A moment bootstrap for the spinless t–V model on a chain with four-rings, hexagons and five sites per cell at n = 1/5

Spinless fermions move on an infinite one-dimensional lattice with sites A, B, C, D and E in each cell. Each cell's bonds, with the far end's cell offset in brackets, are of three types:
  α: A–B, A–C, B–D, C–D
  β: B–E, C–E
  γ: A–E(1), E–D(1)
Coordination numbers are 3 for A, B, C and D, and 4 for E.

  H = Σ_bonds [−t T_ij + V n_i n_j],

with T_ij = c†_i c_j + h.c. and n_i = c†_i c_i. Here t = 1 and V = 1. There are n = 1/5 fermions per site, or 1 per cell, and e is the ground-state energy per site. Which families of operators raise the lower bound on e most?

Bounds on e are rounded outwards (lower ones down, upper ones up). Gaps and percentages come from the rounded bounds.

For any operators O_a, the matrix ⟨O_a† O_b⟩ is positive semidefinite. The expectation values (moments) of a ground state averaged over the symmetries of H obey this. So the least energy of all symmetric moments that do, and that have the given density, is a lower bound, which a sum of squares certifies. Sites are named by position, so B1 is site B of cell 1. The equations of motion
  [c(A0), H] = −[c(B0) + c(C0) + c(E1)] + [n(B0) + n(C0) + n(E1)] c(A0),
  [c(B0), H] = −[c(A0) + c(D0) + c(E0)] + [n(A0) + n(D0) + n(E0)] c(B0),
  [c(E1), H] = −[c(A0) + c(B1) + c(C1) + c(D2)] + [n(A0) + n(B1) + n(C1) + n(D2)] c(E1)
suggest which O to try.

Positive density matrices on single bonds, kept throughout, give e ≥ −0.64722. At that optimum the amplitudes g = ⟨c†_i c_j⟩ around site E have Σg² = 4 × 0.2236² ≈ 0.200, about at Pauli's limit ⟨n⟩(1 − ⟨n⟩) = 0.276 × 0.724 ≈ 0.200. Operators are taken from windows: those of radius 0 to 6, counted in bonds, around the site B0 hold 1, 4, 9, 15, 21, 25 and 29 sites. Taking as O every c_i and c†_i in the largest window gives −0.52015. With windows of radius 0, 1, 2, 3, 5 and 6 this bound is −0.64722, −0.64722, −0.53747, −0.52667, −0.52115 and −0.52015.

Upper bounds come from trial states. Uncorrelated sites, filled at random, have energy 0.064. A Hartree–Fock state with about equal densities on equivalent sites gives e ≤ −0.50377. Matrix-product states of bond dimension 16 and 40 give e ≤ −0.50530 and −0.50531. A gap is the distance from a lower bound to −0.50531, relative to the energy 0.064 + 0.50531 = 0.56931 gained over the uncorrelated sites.

Each round now tries every remaining family and keeps the best. One-site operators fill the window of radius 4, and the others that of radius 3, which has 20 bonds. Here a pair i, j is a bond; a triple i, j, k is any three connected sites; l is two bonds from i; ñ_i = n_i − ½. Adjoints are included. The 7-site ρ is the density matrix of the sites A0 A1 B1 C1 D1 E1 D2. A ground state also has ⟨[H, O]⟩ = 0, which is tried for number-conserving O of low degree whose equation needs no new moments. Each entry is the rise of the rounded lower bound, in percent of the distance 0.01484 from −0.52015 to the upper bound, and 0 stands for anything under 0.05.
family | new moments at first | round 1 | round 2 | round 3
{n_i, c†_i c_j} | 172 | 0 | 1.5 | 0
c_i c_j | 42 | 0 | 0 | 0
ñ_i c_j | 299 | 75.3 | kept | kept
ñ_i ñ_j | 41 | 0 | 0 | 0
c_i c_j c_k | 236 | 0 | 0.1 | 0
c†_i c_l | 174 | 0 | 0 | 0
c_i c_l | 99 | 0 | 0 | 0
7-site ρ | 522 | 44.5 | 9.6 | kept
⟨[H, O]⟩ = 0 | 0 | no equations | 0.3 | 0.8
Once ñ_i c_j is in, the gain from {n_i, c†_i c_j} grows from 0% to 1.5%. Once 7-site ρ is in, the gain from ⟨[H, O]⟩ = 0 grows from 0.3% to 0.8%. Most of what 7-site ρ offered in round 1 is also supplied by ñ_i c_j. Most of what {n_i, c†_i c_j} offered in round 2 is also supplied by 7-site ρ.

In the ladder each row adds to those above it. The last columns are some uncertified means at one optimum. Sums and limits use their unrounded values.
added | moments | largest matrix | seconds for this solve alone | lower bound | gap | T_ij on α | T_ij on β | n_i n_j on β | T_ij on γ | n_i n_j on γ | Σg² | Pauli's limit
bonds only | 9 | 2 | <0.1 | −0.64722 | 25% | 0.362 | 0.447 | 0.000 | 0.447 | 0.000 | 0.200 | 0.200
c_i | 65 | 29 | <0.1 | −0.52015 | 2.6% | 0.382 | 0.360 | 0.000 | 0.177 | 0.000 | 0.080 | 0.154
ñ_i c_j | 364 | 69 | 0.3 | −0.50897 | 0.64% | 0.384 | 0.351 | 0.004 | 0.172 | 0.012 | 0.076 | 0.147
7-site ρ | 838 | 69 | 2 | −0.50755 | 0.39% | 0.391 | 0.349 | 0.005 | 0.162 | 0.014 | 0.074 | 0.143
⟨[H, O]⟩ = 0 | 838 | 69 | 2 | −0.50743 | 0.37% | 0.391 | 0.349 | 0.005 | 0.161 | 0.014 | 0.074 | 0.143
all the others at once | 1793 | 144 | 8 | −0.50699 | 0.30% | 0.394 | 0.347 | 0.006 | 0.158 | 0.016 | 0.073 | 0.141

From the bound −0.50743 after round 3, leaving out c_i costs 0.05613; ñ_i c_j costs 0.00612; 7-site ρ costs 0.00149; ⟨[H, O]⟩ = 0 costs 0.00012.

Result: −0.50699 ≤ e ≤ −0.50531, a gap of 0.30%.